Bose–Hubbard model on the hexagonal diamond lattice at filling 2/3

Each site of the infinite hexagonal diamond lattice (puckered honeycomb layers, joined by axial bonds) holds any number of bosons, n = b†b. A site has 3 layer bonds and 1 axial bond.
H = −Σ_layer K_ij − ¼ Σ_axial K_ij + Σ u_i, with K_ij = b_i†b_j + h.c. and u = 6n(n − 1).
Bound e, the lowest energy per site at mean density ⟨n⟩ = 2/3.

Bounds and percentage ranges are rounded outwards (lower ends down, upper ends up). Gaps and other percentages come from the printed numbers.

Anderson's bound writes H as a sum of overlapping cluster Hamiltonians h, each at least its lowest level. A chemical potential handles the density: replacing u by v = u − 0.4n shifts e by −4/15. Each h conserves N = Σ n, so small N can be diagonalized (levels at or near the minimum are rounded down, to certified floors). For the tail of large N, h is bounded by a sum of one-site floors, since ±K_ij ≤ n_i + n_j.
A layer bond has h = −K₁₂ + (4/13)(v₁ + v₂). On |1, 1⟩, |2, 0⟩ (symmetrized) it is [−16/65, −2; −2, 224/65]. For N = 0…2 the lowest levels are 0, −1.1231, −1.122. For whole n the floor is (24/13)n² − (193/65)n ≥ 3n − 296/65 on each end, so h ≥ 3N − 592/65, which is at least −0.1077 from N = 3 on.
An axial bond has 1/4 times the h of a layer bond.
So e ≥ 4/15 + 3/2 × (−1.1231) + 1/2 × (−0.2808) ≥ −1.559.

For the star of bonds around a site, let h be 0.54u − 0.08n at the centre, plus the mean of 0.43u + 0.05n − 1.5K over its 3 layer neighbours, plus 0.03u − 0.03n − 0.125K for its axial neighbour. For N = 0…8 the lowest levels are 0, −0.908, −1.248, −1.363, −1.367, −1.138, −0.752, −0.076, 0.898. For whole n the floor is 3.24n² − 4.945n ≥ n − 2.705 on the centre, 0.86n² − (403/300)n ≥ n − 89/60 on each of 3 tips and 0.18n² − 0.335n ≥ n − 2.46 on one tip, so h ≥ N − 9.615, which is at least −0.615 from N = 9 on. The stars add up to H with u replaced by u − 0.06n, so e ≥ 0.04 − 1.367 ≥ −1.327.

Trial states bound e from above. The best Gutzwiller product of one-site states that was found has probabilities P(0), P(1), … ≈ 0.365, 0.604, 0.031, <0.001, … with |⟨b⟩| = 0.67. From its unrounded amplitudes, on-site energy 0.381 and hopping −1.449 give e ≤ −1.068. Products of clusters of 2 sites, holding 1/3 of the layer bonds, give −1.097. Those of 4 sites, holding 1/2 of the layer bonds, give −1.113.

In the table, a cluster's bonds first have equal weights within a class, each with its share of its ends. Then each u, n and bond gets its own weight. The chemical potential is optimized for every entry. Sectors up to the listed N are certified one by one, on symmetric states, which hold the lowest level by Perron–Frobenius. A double star is a bond and every bond that touches it. Gaps from the reweighted bounds to −1.113 are relative to T = 1.48, the size of the hopping energy in the cluster product.
clusters | sites | N ≤ | states in the largest sector | e ≥ (equal) | e ≥ (reweighted) | gap | seconds
bonds | 2, 2 | 24 | 13 | −1.558 | −1.558 | 30% | 0.2
stars | 5 | 8 | 136 | −1.329 | −1.325 | 14% | 0.2
hexagons | 6, 6 | 9 | 518 | −1.358 | −1.349 | 16% | 0.3
double stars | 8, 8 | 14 | 20726 | −1.300 | −1.268 | 10% | 8

Once averaged over the lattice's symmetries, a state has the same ⟨n⟩, ⟨u⟩ and ⟨K⟩ throughout each class, and reweighting exploits that. The optimum of the equally weighted double stars has these uncertified averages (leaving out a cluster whose bonds' best weights are nearly 0, where any missing share lies):
part | averages | its best share of the class's u or K
α: 2 sites of degree 4 | ⟨n⟩ = 0.64, ⟨u⟩ = 0.31 | 0.69
β: 4 sites of degree 1 | ⟨n⟩ = 0.65, ⟨u⟩ = 0.27 | 0.28
γ: 2 sites of degree 1 | ⟨n⟩ = 0.57, ⟨u⟩ = 0.18 | 0.03
1 layer bond α–α | ⟨K⟩ = 0.86 | 0.35
4 layer bonds α–β | ⟨K⟩ = 1.01 | 0.65
2 axial bonds α–γ | ⟨K⟩ = 0.85 | 0.99
After reweighting, ⟨u⟩ = 0.33 on sites, ⟨K⟩ = 0.99 on layer bonds and ⟨K⟩ = 0.84 on axial bonds. Leaving the weights of n, of u or of the bonds unoptimized gives −1.270, −1.287 or −1.297. With all weights free, also making equivalent sites agree on every P(n) up to n = 4 adds nothing visible. Thus −1.268 ≤ e ≤ −1.113, and the Gutzwiller bound is too high by 3.0% to 14% of T.

With the hopping scaled by s, using reweighted stars:
s | e ≥ | Gutzwiller e ≤ | its largest |⟨b⟩|
1/4 | −0.258 | −0.198 | 0.52
1/2 | −0.571 | −0.438 | 0.57
3/4 | −0.929 | −0.728 | 0.62
5/4 | −1.750 | −1.450 | 0.70
3/2 | −2.197 | −1.864 | 0.73
2 | −3.141 | −2.757 | 0.75
As e is concave in s, the true hopping energy at s = 1 is at least (−3.141 + 1.113)/1 = −2.028 and at most (−1.113 + 0.258)/0.75 = −1.14.